Bounds on ground-state correlations in the infinite-U Hubbard model on a chain with four-rings and five sites per cell at n = 7/10

Spin-½ electrons move on an infinite one-dimensional lattice with sites A, B, C, D and E in each cell, and the operators c are projected so that no site is doubly occupied. Each cell's bonds, with the far end's cell offset in brackets, are of two types:
  α: A–B, A–E, B–D, D–E
  β: B–C, C–E, B–C(1), E–C(1)
Coordination numbers are 2 for A and D, and 4 for B, C and E.

  H = −Σ_bonds t T_ij,

with T_ij = Σ_σ (c†_iσ c_jσ + h.c.) and n_i = n_i↑ + n_i↓. Here t = 1. There are n = 7/10 electrons per site, or 7/2 per cell, and e is the ground-state energy per site. What can be proved about ⟨S(A0)·S(B0)⟩ and ⟨T(B0,C0)⟩, with S_i the spin at i, and about other local means, in any ground state averaged over the translations and point symmetries of H? Sites are named by position, so B1 is site B of cell 1.

Bounds and proved ranges are rounded outwards (lower ends down, upper ends up), and a tiny safety margin can shift even round values. Percentages and ratios come from the printed numbers.

Averaging also over spin rotations changes none of the means bounded here. The state's expectation values (moments) have the given density, and obey four more kinds of constraint. Minimizing and maximizing a mean over all symmetric moments that do so is a semidefinite program, whose dual certifies the range.

Positivity: ⟨O†O⟩ ≥ 0 for every O on one bond, and for all linear combinations of the following. Operators are taken from windows: those of radius 0 to 6, counted in bonds, around the site B0 hold 1, 5, 10, 16, 20, 26 and 30 sites. The largest supplies c_i. That of radius 2 supplies S_i; n_i; c†_i c_j; c_i c_j; ñ_i c_j; S_i c_j; S_i S_j. Here a pair i, j is a bond; ñ_i = n_i − 2/3. Adjoints and all spin components are included. Positivity is also imposed for all O on the sites A0 B0 C0 D0 E0. These involve 635 moments and give e ≥ −0.6894.

Energy: a ground state lies below every trial state. Uncorrelated sites, filled at random, have energy 0. A Fermi sea with one fixed spin direction on each site (a net spin of 0.35 per site) gives e ≤ −0.5562. Matrix-product states of bond dimension 16, 40 and 100 give e ≤ −0.6403, −0.6425 and −0.6430, the last with Sᶻ = 1/2 per cell. So the moments' energy is held below −0.6430.

Stationarity: ⟨[H, O]⟩ = 0 for every number-conserving O. A search among O of low degree gave 14 independent equations with no new moments, raising the bound to −0.6891. Examples follow. We write S_ij = ½ c†_i σ c_j + h.c. (σ being the Pauli matrices).
O = Σ_σ c†_iσ c_jσ − h.c., with i = C1, j = B1, gives after merging equivalent terms
  −2⟨n(B1)⟩ + 2⟨n(C1)⟩ + 2⟨T(A1,C1)⟩ − ⟨T(B1,E1)⟩ + ⟨T(C1,C2)⟩ − ⟨T(B0,B1)⟩ − ⟨T(E0,B1)⟩ − ⟨n(B1) T(A1,C1)⟩ + 4⟨S(B1)·S(A1,C1)⟩ + 0.5⟨n(C1) T(B1,E1)⟩ − 2⟨S(C1)·S(B1,E1)⟩ − 0.5⟨n(B1) T(C1,C2)⟩ + 2⟨S(B1)·S(C1,C2)⟩ + 0.5⟨n(C1) T(B0,B1)⟩ − 2⟨S(C1)·S(B0,B1)⟩ + 0.5⟨n(C1) T(E0,B1)⟩ − 2⟨S(C1)·S(E0,B1)⟩ = 0.
Without stationarity, the moments found at the lowest and highest ⟨S(A0)·S(B0)⟩ make it −0.09 and −0.06.
O = Σ_σ c†_iσ c_jσ − h.c., with i = B0, j = A0, gives after merging equivalent terms
  −2⟨n(A0)⟩ + 2⟨n(B0)⟩ − 2⟨T(A0,C0)⟩ − ⟨T(A0,D0)⟩ + ⟨T(B0,E0)⟩ + ⟨n(B0) T(A0,C0)⟩ − 4⟨S(B0)·S(A0,C0)⟩ + 0.5⟨n(B0) T(A0,D0)⟩ − 2⟨S(B0)·S(A0,D0)⟩ − 0.5⟨n(A0) T(B0,E0)⟩ + 2⟨S(A0)·S(B0,E0)⟩ = 0.
From the best trial state's unrounded means these terms are about −1.54, 1.23, 0.36, −0.05, 0.004, −0.18, 0.20, −0.01, 0.19, 0.04 and −0.24, which cancel to two decimals. Without stationarity, the moments found at the lowest and highest ⟨S(A0)·S(B0)⟩ make it −0.09 and 0.08.

Stability: the state is a ground state of H − μN for some chemical potential μ, so ⟨O†[H − μN, O]⟩ ≥ 0. This is imposed for linear combinations of one-site operators from the window of radius 2. Since μ is unknown, they have to conserve N. For Hermitian O it is the sum rule ⟨[O, [H, O]]⟩ ≥ 0:
  O = n(A0) gives 2⟨T(A0,B0)⟩ ≥ 0.

The table has the proved ranges as constraints are added, and then as some are weakened again.
constraints | ⟨S(A0)·S(B0)⟩ | ⟨T(B0,C0)⟩ | seconds
single bonds and energy | −0.608 to 0.203 | 0.054 to 1.000 | <0.1
positivity and energy | −0.174 to 0.114 | 0.274 to 0.532 | 4
+ stationarity | −0.171 to 0.107 | 0.291 to 0.519 | 4
+ stability | −0.171 to 0.107 | 0.291 to 0.519 | 5
all four, with the mean-field ceiling −0.5562 | −0.284 to 0.146 | 0.120 to 0.539 | 4
no energy ceiling | −0.391 to 0.196 | −0.001 to 0.542 | 4
no energy ceiling and no stability | −0.391 to 0.196 | −0.542 to 0.542 | 4
For ⟨S(A0)·S(B0)⟩, stationarity narrows the range by 3.5%. With no ceiling it is 2.1 times as wide. For ⟨T(B0,C0)⟩, stationarity narrows the range by 12%. With no ceiling it is 2.4 times as wide, and there stability cuts 50% of the range.

With all constraints, the proved ranges are these, beside uncertified values.
mean | bonds apart | proved range | best trial state | mean field
⟨n(C0)⟩ | 0 | 0.473 to 0.828 | 0.738 | 0.692
⟨n(B0)⟩ | 0 | 0.551 to 0.695 | 0.613 | 0.667
⟨n(A0)⟩ | 0 | 0.695 to 0.879 | 0.768 | 0.737
⟨T(B0,C0)⟩ | 1 | 0.291 to 0.519 | 0.353 | 0.322
⟨T(A0,B0)⟩ | 1 | 0.285 to 0.513 | 0.450 | 0.373
⟨T(B0,E0)⟩ | 2 | −0.278 to 0.578 | 0.004 | −0.333
⟨T(A0,C0)⟩ | 2 | −0.276 to 0.225 | −0.181 | −0.141
⟨T(A0,D0)⟩ | 2 | −0.532 to 0.381 | 0.055 | −0.192
⟨S(A0)·S(B0)⟩ | 1 | −0.171 to 0.107 | 0.047 | 0.114
⟨S(B0)·S(C0)⟩ | 1 | −0.158 to 0.108 | 0.048 | 0.109
⟨S(A0)·S(D0)⟩ | 2 | −0.537 to 0.190 | −0.092 | 0.134
⟨n(B0) n(C0)⟩ | 1 | 0.244 to 0.515 | 0.423 | 0.436
⟨n(A0) n(B0)⟩ | 1 | 0.381 to 0.538 | 0.427 | 0.457
⟨n(B0) n(E0)⟩ | 2 | 0.254 to 0.463 | 0.364 | 0.417
⟨n(B0) n(B1)⟩ | 2 | 0.204 to 0.540 | 0.376 | 0.444

The sign of the spin correlation is left open for ⟨S(A0)·S(B0)⟩, ⟨S(B0)·S(C0)⟩ and ⟨S(A0)·S(D0)⟩. The ranges exclude the mean-field value of ⟨T(B0,E0)⟩, ⟨S(A0)·S(B0)⟩ and ⟨S(B0)·S(C0)⟩. The energy itself is known to 7.2% of the 0.6430 gained over the uncorrelated sites: −0.6891 ≤ e ≤ −0.6430.